Temple's bound with a proved gap for a 12-site piece of the square lattice in the Hubbard model

The sites, with one orbital each, lie on a square grid:

 1   2
 3   4   5   6
 7   8   9  10
        11  12

The 16 nearest-neighbour bonds are 1–2, 3–4–5–6, 7–8–9–10, 11–12, 1–3, 2–4, 3–7, 4–8, 5–9, 6–10, 9–11 and 10–12. The Hamiltonian is H = −t Σ hᵢⱼ + U Σ nᵢ↑nᵢ↓, where hᵢⱼ = Σσ (c†ᵢσ cⱼσ + h.c.) hops along a bond. Here t = 1 and U = 2, so energies are in units of t.

With six electrons and total spin 0, this finite lattice model has 15,730 multiplets, with energies E₀ ≤ E₁ ≤ …. We bound E₀ from both sides, using only products of the Hamiltonian with vectors.

Bounds are rounded outwards: lower ones (including Temple's ρ) down, and upper ones (the mean energies) up. Differences and percentages come from the printed numbers.

Temple's inequality says that a state with mean energy m and variance σ² gives E₀ ≥ m − σ²/(ρ − m), provided that m < ρ ≤ E₁. It follows from ⟨(H − E₀)(H − ρ)⟩ ≥ 0. A Ritz value for E₁ is an upper bound, so it can't serve as ρ. But the repulsion is positive, so no level Eⱼ falls as U grows, and at U = 0 all are known. The one-electron levels are ±2.8962, ±2.1753, ±1.1260, ±1.1054, ±0.6247 and 0 (twice). Listing their occupations from the lowest up, the free singlets begin:

level | occupations | energy
E₀ | 222 | −12.3950
E₁ | 2211 | −12.3744
E₂ | 2202 | −12.3538
E₃ | 22101 | −11.8937
E₄ | 22011 | −11.8731
E₅ | 22002 | −11.3924
E₆ | 2121 | −11.3251
E₇ | 2112 | −11.3045
E₈–E₉ | 221001, 2210001 | −11.2690
E₁₀–E₁₁ | 220101, 2201001 | −11.2484
E₁₂ | 21201 | −10.8444

The free E₁ gives ρ = −12.375, but at U = 2 the best trial state has m = −11.283917, which is above it. So start from E₁₂ ≥ −10.845 and raise U in steps, with the start and the steps planned from the numerical low spectrum up to the final U. Eⱼ ≥ x means that at most j levels lie below x, so finding i of them in a window under x leaves at most j − i below the window, there and at all larger U. Residuals verify each value to 10⁻⁴ (0.3 s in all, without the planning).

U | known | eigenvalues found below that | conclusion
0.4 | E₁₂ ≥ −10.845 | −10.8878, −10.9234, −10.9477, −10.9655, −11.0108, −11.0196, −11.0763 | E₅ ≥ −11.077
1.05 | E₅ ≥ −11.077 | −11.1060, −11.1768 | E₃ ≥ −11.177
1.7 | E₃ ≥ −11.177 | −11.2023 | E₂ ≥ −11.203
1.85 | E₂ ≥ −11.203 | −11.2195 | E₁ ≥ −11.220

So ρ = −11.220 is valid at U = 2, whereas such a chain from E₅ or E₆ is estimated to end near −11.53 or −11.51. The trial states are Lanczos vectors grown from the free ground singlet, which has Σ⟨nᵢ↑nᵢ↓⟩ = 2×0.02319 + 2×0.04286 + 2×0.05935 + 2×0.08918 + 2×0.08961 + 2×0.08945 = 0.78728, and so m ≈ −12.3950 + 2×0.78728. The tridiagonal matrix begins with −10.82, −4.39, −2.55, −0.18, 0.58 on its diagonal and 1.43, 3.02, 4.81, 6.00 beside it. Lehmann's bound is Temple's for the vector of the same Krylov space that makes it highest. Widths are shares of the 0.464 that m gains in all.

Lanczos steps | m ≥ E₀ | σ² | ρ − m | Temple | width | Lehmann | width
0 | −10.820 | 2.05 | −0.400 | no bound | – | no bound | –
1 | −11.124 | 0.393 | −0.096 | no bound | – | no bound | –
2 | −11.177 | 0.165 | −0.043 | no bound | – | no bound | –
3 | −11.198 | 0.0939 | −0.022 | no bound | – | no bound | –
4 | −11.211 | 0.0775 | −0.009 | no bound | – | no bound | –
6 | −11.2304 | 0.0644 | 0.0104 | −17.5 | 1351% | −14.4 | 683%
8 | −11.25092 | 0.0652 | 0.03092 | −13.36 | 455% | −11.84 | 127%
10 | −11.267 | 0.0418 | 0.047 | −12.16 | 192% | −11.49 | 48%
12 | −11.27728 | 0.0219 | 0.05728 | −11.66 | 82% | −11.375 | 21%
15 | −11.2826 | 0.00414 | 0.0626 | −11.349 | 14% | −11.308 | 5.5%
20 | −11.28379 | 0.000572 | 0.06379 | −11.2928 | 1.9% | −11.2863 | 0.54%
25 | −11.283917 | 0.0000086 | 0.063917 | −11.28406 | 0.031% | −11.283994 | 0.017%

Taking E₀ ≈ −11.283917, after 15 steps the upper bound is off by 0.0013 and Temple's by 0.065. The inequality allows the admixed states to sit at ρ, 0.0639 above E₀, while their typical excitation energy σ²/(m − E₀) is 0.00414/0.0013 ≈ 3.2. The numerical E₁ ≈ −11.149 in place of ρ would narrow Temple's last bracket by a factor of 2.11. Temple's last bound is −11.28406, and Lehmann's best gives −11.283994 ≤ E₀ ≤ −11.283917. This singlet is nondegenerate, with the next at least 0.063917 higher.